Density-matrix bounds for HSiSi as Si1–Si2–H bends, (5e, 5o)

The model geometry is linear, with these bond lengths in Å: Si1–Si2 2.13; Si2–H 1.50. From there the angle Si1–Si2–H is set to θ = 90°, 105°, 120°, 135°, 150°, 165° and 180°. At each point H is the Coulomb Hamiltonian of 5 electrons in the 5 natural orbitals of a ²A″ CASSCF/cc-pVDZ solution, with 12 inner orbitals (10 a′, 2 a″) kept full. This finite model is defined by its integrals in double precision, and its lower bounds say nothing about the continuum.

Orbitals at 165° (Cs labels; main atomic weights):
1 (a′): on Si1; Si1 3s 68%, Si1 3p 26%
2 (a′): in-plane π(Si1–Si2); Si2 3p 46%, Si1 3p 40%
3 (a″): π(Si1–Si2); Si2 3p 62%, Si1 3p 37%
4 (a′): in-plane π*(Si1–Si2); Si1 3p 55%, Si2 3p 36%
5 (a″): π*(Si1–Si2); Si1 3p 60%, Si2 3p 31%

E(θ) is H's lowest doublet eigenvalue, in millihartree (mEh) from −578.315 hartree. The correlation energy will mean its depth below Φ, the high-spin determinant of these orbitals with most weight in that state. How do the lower bounds hold up along this path, and what do they prove about its shape?

Energy bounds are rounded outwards (lower ones down, upper ones up). The gaps and percentages that follow come from the printed numbers.

⟨H⟩ is linear in the one- and two-electron density matrices (the moments), so its minimum under conditions that every state obeys is a lower bound, here certified in interval arithmetic. The minimizing moments are called the optimum. With annihilators a, occupations n = a†a and their total N, ⟨B†B⟩ ≥ 0 for any linear combination B of monomials aa (D), a†a† (Q) or a†a (G). For aaa (T1) or a†aa (T2), the three-electron terms cancel in ⟨B†B + BB†⟩ ≥ 0. With S_z = S = 1/2, the sum rules are ⟨X(N↑ − 3)⟩ = ⟨X(N↓ − 2)⟩ = ⟨XS₊⟩ = 0 for X = 1 or a†a.

Full CI gives the trial state Ψ (²A″), which is numerically exact, so the gaps below are the lower bounds' own slack.
θ | natural occupations | weight of Φ | correlation energy | E ≤
90° | 1.96 1.94 1.00 0.06 0.04 | 0.94 | 31.6 | −30.468
105° | 1.95 1.89 0.99 0.11 0.05 | 0.92 | 40.0 | −36.051
120° | 1.95 1.86 0.99 0.14 0.05 | 0.90 | 44.9 | −41.583
135° | 1.95 1.86 0.99 0.14 0.05 | 0.90 | 46.4 | −44.714
150° | 1.95 1.87 0.99 0.13 0.05 | 0.91 | 45.8 | −45.200
165° | 1.95 1.89 0.99 0.11 0.05 | 0.91 | 43.6 | −43.688
180° | 1.95 1.91 0.99 0.10 0.05 | 0.92 | 40.9 | −41.557

Lower bounds, with each gap as a share of the correlation energy:
θ | DQ | DQG | DQG+T1 | DQG+T1+T2
90° | −102.0 (226%) | −35.15 (15%) | −30.970 (1.6%) | −30.477 (0.028%)
105° | −131.4 (238%) | −41.65 (14%) | −36.670 (1.5%) | −36.065 (0.035%)
120° | −148.7 (239%) | −47.37 (13%) | −42.192 (1.4%) | −41.599 (0.036%)
135° | −153.7 (235%) | −50.40 (12%) | −45.322 (1.3%) | −44.732 (0.039%)
150° | −151.0 (231%) | −50.67 (12%) | −45.816 (1.3%) | −45.219 (0.041%)
165° | −145.0 (232%) | −48.95 (12%) | −44.336 (1.5%) | −43.707 (0.044%)
180° | −144.7 (252%) | −47.54 (15%) | −42.382 (2.0%) | −41.582 (0.061%)
mean seconds | 0.03 | 0.06 | 0.1 | 0.5

Next is the DQG optimum, uncertified. An eigenvalue is the least value of a condition's mean square over B with coefficients of norm 1 (– if above −10⁻⁵). At 180° another doublet is so close that the optimum may resemble a mixture of states.
θ | DQG gap | largest difference from Ψ's occupations | T1 eigenvalue | T2 eigenvalue | gap closed by T1
90° | 4.682 | 0.11 | −0.016 | −0.021 | 89%
105° | 5.599 | 0.090 | −0.023 | −0.029 | 89%
120° | 5.787 | 0.061 | −0.024 | −0.032 | 89%
135° | 5.686 | 0.050 | −0.024 | −0.032 | 89%
150° | 5.47 | 0.045 | −0.022 | −0.031 | 89%
165° | 5.262 | 0.048 | −0.021 | −0.029 | 88%
180° | 5.983 | 0.20 | −0.022 | −0.030 | 86%

At 90°, Ψ has the leading weights |22100⟩ 0.944, |20120⟩ 0.021, |02102⟩ 0.0080 (digits are occupations of that point's natural orbitals, in order). The DQG optimum violates T1, for example on orbitals 1 [on Si1], 2 [mixed], 3 [π(Si1–Si2)], 4 [mixed] and 5 [π*(Si1–Si2)]. Take B₁ = a₃↑a₂↓a₁↓ and B₂ = a₅↑a₄↓a₁↓ (braces are anticommutators).
rounded mean of | Ψ | DQG
{B₁†, B₁} = n₁↓n₂↓n₃↑ + (1−n₁↓)(1−n₂↓)(1−n₃↑) = 1 − n₁↓ − n₂↓ − n₃↑ + n₁↓n₂↓ + n₁↓n₃↑ + n₂↓n₃↑ | 0.944 | 0.856
{B₂†, B₂} = n₁↓n₄↓n₅↑ + (1−n₁↓)(1−n₄↓)(1−n₅↑) | 0.005 | 0.000
{B₁†, B₂} = [n₁↓ + (1−n₁↓)]a†₂↓a†₃↑a₅↑a₄↓ = a†₂↓a†₃↑a₅↑a₄↓ | 0.064 | 0.068
In the last column B₂ has a mean square of about zero, which by Cauchy–Schwarz leaves no room for such a cross term. For B = B₁ − 8B₂, ⟨B†B + BB†⟩ = 0.856 + 64×0.000 − 16×0.068 = −0.232, against 0.240 in Ψ. Alone, this 2×2 block, the better of two tried, gives E ≥ −35.08, closing 1.5% of the gap.

At 165°, Ψ has the leading weights |22100⟩ 0.914, |20120⟩ 0.044, |21011⟩ 0.013. The DQG optimum violates T1, for example on orbitals 1 [on Si1], 3 [π(Si1–Si2)] and 5 [π*(Si1–Si2)]. For B = a₅↑a₃↓a₁↓, {B†, B} = n₁↓n₃↓n₅↑ + (1−n₁↓)(1−n₃↓)(1−n₅↑) = 1 − n₁↓ − n₃↓ − n₅↑ + n₁↓n₃↓ + n₁↓n₅↑ + n₃↓n₅↑ has the mean 0.004 in Ψ, but −0.008 in that optimum. Alone, this inequality gives E ≥ −48.83, closing 2.3% of the gap.

That optimum also violates T2, for example on orbitals 2 [in-plane π(Si1–Si2)], 3 [π(Si1–Si2)], 4 [in-plane π*(Si1–Si2)] and 5 [π*(Si1–Si2)]. Take B₁ = a†₃↑a₄↓a₄↑ and B₂ = a†₅↑a₄↑a₂↓.
rounded mean of | Ψ | DQG
{B₁†, B₁} = (1−n₃↑)n₄↑n₄↓ + n₃↑(1−n₄↑)(1−n₄↓) = n₃↑ − n₃↑n₄↑ − n₃↑n₄↓ + n₄↑n₄↓ | 0.936 | 0.926
{B₂†, B₂} = n₂↓n₄↑(1−n₅↑) + (1−n₂↓)(1−n₄↑)n₅↑ | 0.014 | 0.001
{B₁†, B₂} = [n₄↑ + (1−n₄↑)]a†₄↓a†₅↑a₃↑a₂↓ = a†₄↓a†₅↑a₃↑a₂↓ | −0.088 | −0.102
In the last column the cross term's size exceeds the Cauchy–Schwarz limit √(0.926×0.001) = 0.030. For B = B₁ + 6B₂, ⟨B†B + BB†⟩ = 0.926 + 36×0.001 − 12×0.102 = −0.262, against 0.384 in Ψ. Alone, this 2×2 block gives E ≥ −48.84, closing 2.1% of the gap.

At 180°, where the DQG gap is largest in mEh, Ψ has the leading weights |22100⟩ 0.920, |20120⟩ 0.036, |21011⟩ 0.015. The DQG optimum violates T1, for example on orbitals 1 [on Si1], 3 [π(Si1–Si2)] and 5 [π*(Si1–Si2)]. For B = a₅↑a₃↓a₁↓, {B†, B} = n₁↓n₃↓n₅↑ + (1−n₁↓)(1−n₃↓)(1−n₅↑) = 1 − n₁↓ − n₃↓ − n₅↑ + n₁↓n₃↓ + n₁↓n₅↑ + n₃↓n₅↑ has the mean 0.004 in Ψ, but −0.011 in that optimum. Alone, this inequality gives E ≥ −47.37, closing 2.8% of the gap.

That optimum also violates T2, for example on orbitals 2 [π(Si1–Si2)] and 4, 5 [π*(Si1–Si2)]. For B = a†₅↑a₄↓a₂↓, {B†, B} = n₂↓n₄↓(1−n₅↑) + (1−n₂↓)(1−n₄↓)n₅↑ = n₅↑ + n₂↓n₄↓ − n₂↓n₅↑ − n₄↓n₅↑ has the mean 0.004 in Ψ, but −0.009 in that optimum. Alone, this inequality gives E ≥ −47.40, closing 2.3% of the gap.

One point's lower bound and another's upper bound enclose E(180°) − E(150°), which the trial energies put at 3.643.
conditions | at least | at most | width over that
DQG | −47.54 − (−45.200) = −2.34 | −41.557 − (−50.67) = 9.113 | 314%
DQG+T1 | −42.382 − (−45.200) = 2.818 | −41.557 − (−45.816) = 4.259 | 40%
DQG+T1+T2 | −41.582 − (−45.200) = 3.618 | −41.557 − (−45.219) = 3.662 | 1.2%
DQG+T1+T2 proves that 150° is the lowest of these points in this orbital space, whereas DQG+T1 cannot rule out 135°.